The head of the 2 ← 0 band of ²⁰⁶Pb⁸⁰Se

For the ¹Σ⁺ state of ²⁰⁶Pb⁸⁰Se, let ρ = r/(2.429 Å) > 0 be the scaled bond length and z = 1 − 1/ρ. At rotational quantum number J, in cm⁻¹,

H_J = 0.04962(−d²/dρ² + J(J + 1)/ρ²) + V, V = 402800z² − 487000z³ − 629000z⁴ − 906000z⁵ + 29000000z⁶.

The constant B = 0.04962 belongs to the reduced mass 57.577 u. V was fitted to CCSD(T)/def2-TZVPP energies from 2.20 to 2.75 Å (rms error 2 cm⁻¹ about its unrounded minimum) and made to keep a single well outside that range; the rounded numbers define H_J.

Its eigenvalues are E(v, J), v = 0, 1, …. The R branch has lines R(J) = E(2, J + 1) − E(0, J). Find a J at which they stop rising and turn back, and prove it. All claims are about this model, not about experiment.

Bounds, including derived ones, are rounded outwards (lower ones down, upper ones up). Widths come from the rounded bounds, not all of which are printed.

An uncertified grid solution has rotational constants B₀ = 0.0495622 and B₂ = 0.0493294. With m = J + 1 the lines are then near 562.05 + 0.0988916m − 0.0002328m², highest at J ≈ 211.4. The centrifugal term −4Dm³, with D = 0.04962²/402800 = 6.11×10⁻⁹, moves this to 204.7, and the grid's own lines peak at J = 202. A proof needs opposite signs for

R(202) − R(201) = E(2, 203) − E(2, 202) − E(0, 202) + E(0, 201),
R(203) − R(202) = E(2, 204) − E(2, 203) − E(0, 203) + E(0, 202).

Upper bounds alone decide neither. Sharp lower bounds up to v = 2 need a rough one on v = 3. Sturm's theorem gives V ≥ 317000(z + 0.0005)² − 1 on z < 1. This Kratzer potential has the exact levels 317000·1.0005²·(1 − g/n²) − 1, with g = 317000/0.04962 = 6388553.00 and n = v + ½ + √(g + (J + ½)²). Hence E(3, 201) ≥ 2871.6 (n = 2539.077893), E(3, 202) ≥ 2891.3 (n = 2539.157558), E(3, 203) ≥ 2911.2 (n = 2539.237615) and E(3, 204) ≥ 2931.1 (n = 2539.318064).

At J = 203, the 3 functions ρ^(2820.2 + k) exp(−2800ρ), k = 0, 1, 2, have Ritz values θ = 2183.180, 2459.967, 2735.616, rounded up. The residuals (H − θᵢ)φᵢ of the Ritz vectors have the Gram matrix

G ≈ [8.094, −0.7823, 0.8252; −0.7823, 32.60, −2.339; 0.8252, −2.339, 80.82].

The distances to 2911.2 are d = 728.0, 451.2, 175.6. Lehmann's lower bounds are the eigenvalues of the matrix form of Temple's formula,

θᵢδᵢⱼ − Gᵢⱼ/√(dᵢdⱼ) ≈ [2183.169, 0.001, −0.002; 0.001, 2459.894, 0.008; −0.002, 0.008, 2735.155],

namely E(0, 203) ≥ 2183.168, E(1, 203) ≥ 2459.893 and E(2, 203) ≥ 2735.155.

The table's first two rows take their upper bounds from ρ^2820.2 to ρ^2822.2, times exp(−2800ρ), and each later row adds one power at either end. Widths of enclosures are relative to 2B = 0.09924, the spacing of lines near the band's origin. Bounds that are not printed are kept to 7 decimals. Lehmann's times leave out optimizing the Kratzer potential and the exponents.

lower bounds | width of E(0, 203) | width of E(2, 203) | R(202) − R(201) | R(203) − R(202) | time
Kratzer | 16300% | 72700% | [−89, 89] | [−89, 89] | 200 ms
Lehmann, 3 functions | 12% | 465% | [−0.48, 0.48] | [−0.48, 0.48] | 30 ms
Lehmann, 5 functions | 0.0024% | 462% | [−0.46, 0.46] | [−0.46, 0.46] | 30 ms
Lehmann, 7 functions | 0.00010% | 0.26% | [0.00004, 0.00056] | [−0.00047, 0.00005] | 30 ms
Lehmann, 9 functions | 0.00010% | 0.0056% | [0.000296, 0.000308] | [−0.000220, −0.000207] | 30 ms
Lehmann, 11 functions | 0.00010% | 0.00020% | [0.0003020, 0.0003025] | [−0.0002136, −0.0002130] | 40 ms

Both signs are first decided with 9 functions. The last row gives

J | E(0, J) | E(2, J + 1) | R(J)
201 | [2143.4323764, 2143.4323765] | [2715.6955054, 2715.6955055] | [572.2631289, 572.2631291]
202 | [2163.2532693, 2163.2532694] | [2735.5167005, 2735.5167007] | [572.2634311, 572.2634314]
203 | [2183.1702646, 2183.1702647] | [2755.4334825, 2755.4334827] | [572.2632178, 572.2632181]

So the R branch of ²⁰⁶Pb⁸⁰Se turns back at J = 202, about 10.2 cm⁻¹ above the band's origin. The rigid estimate 211.4 is 9 lines too late, and the corrected one, 204.7, is 3 lines too late.

Gaps and ratios use the printed bounds unless stated. Intermediate decimals and uncertified values are each rounded from full precision, but the formula for the lines and both estimates of J use the printed constants.